Is there a bond in the 4fπ state of BHe⁶⁺?

An electron in ℝ³ has H = −½Δ − 5/r_A − 2/r_B in atomic units, with A and B fixed R apart. In ξ = (r_A+r_B)/R and η = (r_B−r_A)/R, the level that becomes 4f in the united atom, 4fπ, has axial angular momentum m = 1, no node in ξ and 2 nodes in η. With its energy E(R), does W = E + 10/R have a well, or dip under its limit at infinite R?

Bounds are rounded outwards (lower ones down, upper ones up), with distances after "good to" rounded up. The percentage and the limit on t come from the printed numbers, and are rounded down.

2pπ, 3dπ and 4fπ never cross, so at large R they end at −25/8 (n = 2 on A), −25/18 (n = 3 on A) and −25/32 (n = 4 on A), 4fπ with parabolic numbers n₁ = 0, n₂ = 2. There W ≈ −25/32 + 8/R − 24/(5R²) − 144/(25R³) (uncertified), which repels at long range through the charges 2 and 4 of the fragments.

With E = −2p²/R², 2r_Ar_B(H−E) is the sum of X = −∂(ξ²−1)∂ + 1/(ξ²−1) + p²(ξ²−1) − 7Rξ on ξ > 1 and Y = −∂(1−η²)∂ + 1/(1−η²) + p²(1−η²) − 3Rη on |η| < 1. X's lowest eigenvalue α and Y's third β grow with p and cancel at the level, so 4fπ lies above a trial energy exactly when α + β > 0 there. On Laguerre and Legendre series, X and Y are diagonal plus a sum of squares. Dropping the squares beyond a cut gives exact floors under α and β, and zeroing the coefficients beyond it gives ceilings. At R = 10.2, cuts at N Laguerre and L Legendre terms give:
N | L | W ≥ | W ≤ | above −25/32?
2 | 4 | −3.725 | 0.016 | undecided
2 | 6 | −0.947 | −0.015 | undecided
2 | 8 | −0.170 | −0.033 | yes
2 | 10 | −0.078 | −0.053 | yes
3 | 12 | −0.057 | −0.055 | yes

By the virial theorem the product RE falls as R grows, with slope −⟨−½Δ⟩. So a floor under E at R keeps W ≥ −25/32 inwards as far as (RE + 10)/(−25/32). From R = 60:
E(60) ≥ −0.816, so RW ≥ 60×(−0.816) + 10 = −38.96, good to 50.
E(50) ≥ −0.824, so RW ≥ 50×(−0.824) + 10 = −31.2, good to 40.
E(40) ≥ −0.835, so RW ≥ 40×(−0.835) + 10 = −23.4, good to 30.
E(30) ≥ −0.854, so RW ≥ 30×(−0.854) + 10 = −15.62, good to 20.
E(20) ≥ −0.895, so RW ≥ 20×(−0.895) + 10 = −7.9, good to 10.2.
E(10.2) ≥ −1.04, so RW ≥ 10.2×(−1.04) + 10 = −0.608, good to 0.8.
E(0.8) ≥ −1.56, so RW ≥ 0.8×(−1.56) + 10 = 8.752, which isn't negative.
These 7 steps (80 ms) prove W ≥ −25/32 for all R ≤ 60. They exclude neither a well above −25/32 nor one beyond 60. The 8/R alone would allow steps of 8/(25/32) ≈ 10.2; the first is 10, and the shortest but the last 9.4.

At R = 10.2, E ≤ −1.0362 lies at least 0.254 under −25/32, which is at least 25.9% of the repulsion 10/10.2. Multiplying both charges by t and dividing R by t multiplies E by t² and the repulsion by t³, so 4fπ would dip under its limit for t < 0.259.